Is there a complete gap above band 1 of a square lattice with plane group p4mm?

An atom in the infinite continuum has H = −∇² + V with

V = −1.5 (cos x + cos y) − 2 cos x cos y + 0.8 (cos 2x cos y + cos x cos 2y).

Lengths are in units of a/2π and energies of (2πħ/a)²/2m, for a square of side a. Reciprocal vectors G = (h, j) have integer entries, and |G|² = h² + j². Bound Δ = min E₂(k) − max E₁(k), over the whole Brillouin zone of the primitive cell.

Bounds are rounded outwards (lower ones down, upper ones up), and squared distances are rounded up. Percentages and bounds on Δ come from the printed numbers, unless marked “before rounding” or “by slope”.

Term by term V ≥ −(1.5×2 + 2×1 + 0.8×2) = −6.6, and subdividing the cell proves V ≥ v = −3.44. Treated as separate oscillators (uncertified), the wells give no gap above band 1, to the digits shown.

well at (in units of π) | per primitive cell | V | curvatures κ | quanta √(2κ) | lowest level
(0, 0.18) | 4 | −3.44 | 0.148, 0.922 | 0.544, 1.36 | −2.49
(1, 1) | 1 | −0.60 | 4.50, 4.50 | 3.00, 3.00 | 2.40

Symmetry and time reversal leave 1/8 of the zone, a triangle with corners Γ = (0, 0), X = (1/2, 0) and M = (1/2, 1/2), where |k|² ≤ 1/2. Plane waves up to a cutoff give upper bounds. On the rest H(k) ≥ d(G) = (|G| − |k|max)² − 3.44. If every d exceeds −0.4, subtracting Σ V|G⟩⟨G|V/(d + 0.4) over them (Schur) gives a lower matrix, whose levels below −0.4 are lower bounds at every k. Where a coarse search puts the edges, the two matrices give:

G² up to | waves | least d | E₁ at M | E₂ at X
2 | 9 | (√4 − 0.707)² − 3.44 ≈ −1.8 | ≤ −1.86, no lower bound | ≤ 0.15, no lower bound
5 | 21 | (√8 − 0.707)² − 3.44 ≈ 1.1 | [−2.192, −2.119] | [−0.72, −0.48]
13 | 45 | (√16 − 0.707)² − 3.44 ≈ 7.4 | [−2.13201, −2.13112] | [−0.53859, −0.53778]
29 | 97 | (√32 − 0.707)² − 3.44 ≈ 21.1 | [−2.13168, −2.13167] | [−0.53831, −0.53830]

With 97 waves, the symmetry points and corners show that Δ ≤ −0.53 + 2.14 = 1.61:

k | levels for V = 0 | E₁ | E₂
Γ | 0, 1 (×4) | [−2.14, −2.13] | [−0.50, −0.49]
X | 1/4 (×2) | [−2.14, −2.13] | [−0.54, −0.53]
M | 1/2 (×4) | [−2.14, −2.13] | [−0.54, −0.53]

In between, use that H(k) − |k|² is affine in k. Cut the domain into six cells and freeze the lowest state of each centre. Its energy is at least E₁ and convex in k, so the corners prove E₁ ≤ −2.09:

corners | top Ritz value there
Γ, (1/4, 0), (1/4, 1/4) | −2.10, −2.12, −2.10
(1/4, 0), (3/8, 1/8), (1/4, 1/4) | −2.11, −2.12, −2.11
(1/4, 0), X, (3/8, 1/8) | −2.11, −2.11, −2.12
(1/4, 1/4), X, (1/2, 1/4) | −2.09, −2.10, −2.11
(1/4, 1/4), (1/2, 1/4), (3/8, 3/8) | −2.11, −2.11, −2.12
(3/8, 3/8), (1/2, 1/4), M | −2.12, −2.11, −2.11

For E₂, cut the domain afresh, and in each cell add to the lower matrix a large multiple of the projector on the centre's lowest state. That has rank one, so the least eigenvalue μ is still at most E₂. For any point c, μ − |k − c|² is concave in k, so its least value at the corners bounds the whole cell. With rounded entries this gives E₂ ≥ −0.59:

corners | μ there | c | squared distance to c | least difference
Γ, (1/4, 0), (1/4, 1/4) | −0.53, −0.53, −0.55 | (0.15, 0.15) | 0.05, 0.04, 0.02 | −0.58
(1/4, 0), (3/8, 1/8), (1/4, 1/4) | −0.53, −0.54, −0.54 | (0.27, 0.15) | 0.03, 0.02, 0.02 | −0.56
(1/4, 0), X, (3/8, 1/8) | −0.54, −0.56, −0.54 | (0.42, 0) | 0.03, 0.01, 0.02 | −0.57
(1/4, 1/4), X, (1/2, 1/4) | −0.55, −0.56, −0.55 | (0.38, 0.12) | 0.04, 0.03, 0.04 | −0.59
(1/4, 1/4), (1/2, 1/4), (3/8, 3/8) | −0.54, −0.56, −0.54 | (0.42, 0.25) | 0.03, 0.01, 0.02 | −0.57
(3/8, 3/8), (1/2, 1/4), M | −0.54, −0.54, −0.56 | (0.5, 0.42) | 0.02, 0.03, 0.01 | −0.57

Conversely, E₁ ≥ −2.13168 at M and E₂ ≤ −0.53830 at X, so Δ ≤ 1.59338. The slack is the distance to that, as a share of its size. Now bisect the worst cell repeatedly, each half keeping its parent's bound if that is better. Here the corner values and distances aren't rounded. For comparison, the last column uses only that √(E + 3.44) has slope at most 1 in k, with at least as many cells.

cells | max E₁ ≤ | min E₂ ≥ | Δ ≥ | slack | time | Δ ≥, by slope
1 + 1 | −1.99 | −0.77 | 1.22 | 23% | 11 ms | −0.52
6 + 6 | −2.099 | −0.582 | 1.517 | 4.8% | 76 ms | 0.54
24 + 24 | −2.125 | −0.544 | 1.581 | 0.78% | 0.3 s | 1.07
100 + 100 | −2.13140 | −0.53832 | 1.59308 | 0.019% | 1.2 s | 1.34

So 1.59308 ≤ Δ ≤ 1.59338, and the gap is complete. Before rounding, the cutoff's uncertainty in the two levels behind the upper bound makes up under 1% of this interval. Discarding the cells whose bounds rule them out puts the minimum within 0.045 of X, up to symmetry.

The same proof at other depths gives:

V scaled by | max E₁ | min E₂ | Δ
0.25 | [−0.07, −0.06] | [0.37, 0.38] | [0.43, 0.45]
0.5 | [−0.71, −0.70] | [0.28, 0.29] | [0.98, 1.00]
0.75 | [−1.41, −1.40] | [−0.05, −0.04] | [1.35, 1.37]
1 | [−2.13168, −2.13140] | [−0.53832, −0.53830] | [1.59308, 1.59338]